Cluster expansion of a lattice gas on the hexagonal lattice of chains: how to share the energy among clusters

The infinite hexagonal lattice of chains consists of the integer points (x, y, z), with metric R² = 3x² + 3xy + 3y² + 2z². Each site has an occupation n = 0 or 1, and H = Σ V nᵢnⱼ + Σ W nᵢnⱼnₖ + Σ Y nᵢnⱼnₖnₗ − Σ μ nᵢ, counting each pair once, with couplings labelled by symmetry class. W acts on every image of the equilateral triangle (0,0,0), (1,0,0), (0,1,0) (2 per site). Y acts on every image of the rectangle (0,0,0), (1,0,0), (0,0,1), (1,0,1) (3 per site).

class | R² | example | pairs per site
1 | 2 | (0,0,0) to (0,0,1) | 1
2 | 3 | (0,0,0) to (1,0,0) | 3
4 | 8 | (0,0,0) to (0,0,2) | 1

Bound the ground-state energy per site, E₀, for (V₁, V₂, V₄, W, Y, μ) = (8, 5, 5, 2, −2, 29), (6, 3, 1, −1, 1, 21) and (6, 4, 2, 1, −1, 21).

With spatial averages θ = ⟨n⟩, P = ⟨nᵢnⱼ⟩, T = ⟨nᵢnⱼnₖ⟩ and U = ⟨nᵢnⱼnₖnₗ⟩, the energy per site is E = V₁P₁ + 3V₂P₂ + V₄P₄ + 2WT + 3YU − μθ. If a cluster's energy ε averages to E over its symmetry images, then E₀ ≥ min ε. Equal shares divide each coefficient by the number of such terms in the cluster. Optimized shares, from a linear program, move weight between terms that are congruent under the lattice's symmetries. Consistent marginals also allow differences of congruent products that are not in H, which average to zero too. Every bound is checked exactly on all states. The clusters need not be nested, and a site's letter also stands for its value.

sites | cluster | terms in θ, P₁, P₂, P₄, T, U | states up to symmetry
9 | a (0,0,0), b (1,0,0), c (0,1,0), d (0,0,1), e (1,0,1), f (0,1,1), g (0,0,2), k (1,0,2), l (0,1,2) | 9, 6, 9, 3, 3, 6 | 74
10 | a (0,0,0), b (1,0,0), c (0,1,0), d (1,1,0), e (1,0,1), f (0,1,1), g (0,0,2), k (1,0,2), l (0,1,2), m (1,1,2) | 10, 4, 11, 4, 4, 2 | 204
12 | a (0,0,0), b (1,0,0), c (0,1,0), d (1,1,0), e (0,0,1), f (1,0,1), g (0,1,1), k (1,1,1), l (0,0,2), m (1,0,2), o (0,1,2), p (1,1,2) | 12, 8, 15, 4, 6, 10 | 720

For (8, 5, 5, 2, −2, 29), take vacancies only at (0,0,0), (1,0,1), (0,1,1), (0,0,2), with periods (1,1,0), (−1,2,0), (0,0,3) (9-site cell, space group P6/mmm). Its moments (θ, P₁, P₂, P₄, T, U) are (5/9, 2/9, 2/9, 2/9, 0, 1/9), so E₀ ≤ −95/9. The table gives a lowest state of each cluster under equal shares, and its lower bounds. Gaps, in brackets, are relative to the ordering energy (a uniformly random configuration’s energy minus this one’s), −59/8 + 95/9 = 229/72.

sites | lowest state | equal | optimized | marginals
9 | 001110110 | −100/9 (17%) | −32/3 (3.5%) | −95/9
10 | 0110111001 | −752/55 (98%) | −32/3 (3.5%) | −95/9
12 | 011010011001 | −23/2 (30%) | −32/3 (3.5%) | −95/9

So E₀ = −95/9. On 9 sites equal shares pick 001110110, which, averaged over the cluster's symmetries, gives ⟨d⟩ = 2/3 but ⟨a⟩ = 1/2, although these are congruent. On 9 sites optimized shares still allow 001110110 (2/3) and 011001110 (1/3), which give ⟨aef⟩ = 1/9 but ⟨abf⟩ = 1/18.

For (6, 3, 1, −1, 1, 21), take vacancies only where x − y − z ≡ 0 mod 3 (3-site cell, space group R-3m). Its moments are (2/3, 1/3, 1/3, 1/3, 0, 0), so E₀ ≤ −26/3. Gaps, in brackets, are relative to the ordering energy, −105/16 + 26/3 = 101/48. Consistent marginals gain nothing over optimized shares on these clusters.

sites | lowest state | equal | optimized
9 | 011100011 | −9 (16%) | −26/3
10 | 1001111001 | −1241/110 (124%) | −26/3
12 | 100101101001 | −47/5 (35%) | −26/3

So E₀ = −26/3. On 9 sites equal shares pick 011100011, which gives ⟨de⟩ = 0 but ⟨ab⟩ = 1/3.

For (6, 4, 2, 1, −1, 21), take the structure found for (8, 5, 5, 2, −2, 29). Its moments are (5/9, 2/9, 2/9, 2/9, 0, 1/9), so E₀ ≤ −68/9. Gaps, in brackets, are relative to the ordering energy, −87/16 + 68/9 = 305/144. An entry “same” repeats the bound to its left.

sites | lowest state | equal | optimized | marginals
9 | 011100011 | −23/3 (5.2%) | −68/9 | same
10 | 1001111001 | −578/55 (139%) | −70/9 (10%) | −68/9
12 | 100101101001 | −87/10 (54%) | −68/9 | same

So E₀ = −68/9. On 10 sites optimized shares still allow 0011100011 (4/9), 0110000110 (1/9), 0110111001 (2/9) and 1011101011 (2/9), which give ⟨bl⟩ = 1/9 but ⟨ak⟩ = 1/3.

The linear programs for the two largest clusters took 0.1 s on 10 sites and 0.4 s on 12 sites.